A Delsarte–Yudin test of the axes through a Reed–Solomon code of length 4 and dimension 3 over GF(5) as a ground state of exp(−4r²) on ℝP¹⁵

N = 125 undirected axes in ℝ¹⁶ act as classical particles. Two at an angle θ have the distance r = sin θ. The energy E sums exp(−4r²) over all 7750 pairs, and E₀ is its minimum. The candidate is the axes through the values of all polynomials of degree below 3 over GF(5) at 4 fixed points, with each symbol replaced by a vertex of a regular simplex in ℝ⁴ centred at 0 and the whole vector normalized.

Bounds are rounded outwards (lower ones down, upper ones up). Unlike other decimals, differences from a bound (also as percentages) use its printed value.

Words that differ in w places have the inner product 1 − (5/16)w. Any 3 symbols determine a word, so inclusion–exclusion counts its partners as 24 at w = 2, 48 at w = 3, 52 at w = 4. For axes these inner products are squared.

With t = cos²θ, a pair has f(t) = exp(4t − 4). The zonal polynomials of ℝP¹⁵ are P₁ = (16t − 1)/15, P₂ = (120t² − 36t + 1)/85, P₃ = (704t³ − 440t² + 60t − 1)/323, P₄ = (18304t⁴ − 18304t³ + 5280t² − 440t + 5)/4845, P₅ = (53248t⁵ − 74880t⁴ + 34944t³ − 6240t² + 360t − 3)/7429, … Decimals are calculated from unrounded values, and then rounded.
t | partners n | f | P₁ | P₂ | P₃ | P₄ | P₅
1/256 | 48 | 0.0186041 | −1/16 | 83/8192 | −0.0023910 | 0.00069365 | −0.00022707
1/16 | 52 | 0.0235177 | 0 | −5/544 | 77/20672 | −207/165376 | 1313/3803648
9/64 | 24 | 0.0321449 | 1/12 | −173/8704 | 2843/1323008 | 0.00078334 | −0.00066656
So E/N = ½ Σ n f = 1.4437. The candidate's structure factors S_k = 1 + Σ n P_k are S₁ = 0, S₂ = 4625/8704, S₃ = 314875/278528, S₄ = 0.98701, S₅ = 0.99105, so it's a 1-design. Any configuration's S_k are sums of squares, and for h = Σ c_k P_k,
2E/N = 125c₀ − h(1) + Σ n (f − h) + Σ_(k≥1) c_k S_k.
A bound needs h ≤ f and c₁, c₂, … ≥ 0.

Interpolating f at its own 1/256, 1/256, 1/16, 1/16, 9/64, 9/64 gives Newton coefficients 0.0186041, 0.0744163, 0.161175, 0.223422, 0.24397, 0.206721, and h = 0.0251504 + 0.138997 P₁ + 0.261585 P₂ + 0.247012 P₃ + 0.126564 P₄ + 0.0288412 P₅. It proves E₀/N ≥ 1.1578, and misses the candidate by (c₂S₂ + c₃S₃ + c₄S₄ + c₅S₅)/2 ≈ 0.286.

With S₁ = 0 the 124 partners have the mean t = 109/1984, so Jensen's inequality suggests a tangent nearby. At t = 1/18, f = 0.0228735 and f′ = 0.0914939, so the tangent is h = 0.0235088 + 0.0857755 P₁. The slack f − h = (t − 1/18)² f⁽²⁾(ξ)/2 is nonnegative, like every derivative of f. Hence E₀/N ≥ (125c₀ − h(1))/2 ≈ (125 × 0.0235088 − 0.109284)/2, and
1.4146 ≤ E₀/N ≤ 1.4437.

These bounds differ by 0.0291, which is 25% of the 0.116 saved over random positions. Of the slack, 37.7% comes from t = 1/256, 0.8% from t = 1/16 and 61.5% from t = 9/64. The candidate is not a ground state: numerical descent reaches a verified E/N ≤ 1.4260, which is below the candidate's E/N by 0.0177, or 61% of the gap. So 1.4146 ≤ E₀/N ≤ 1.4260.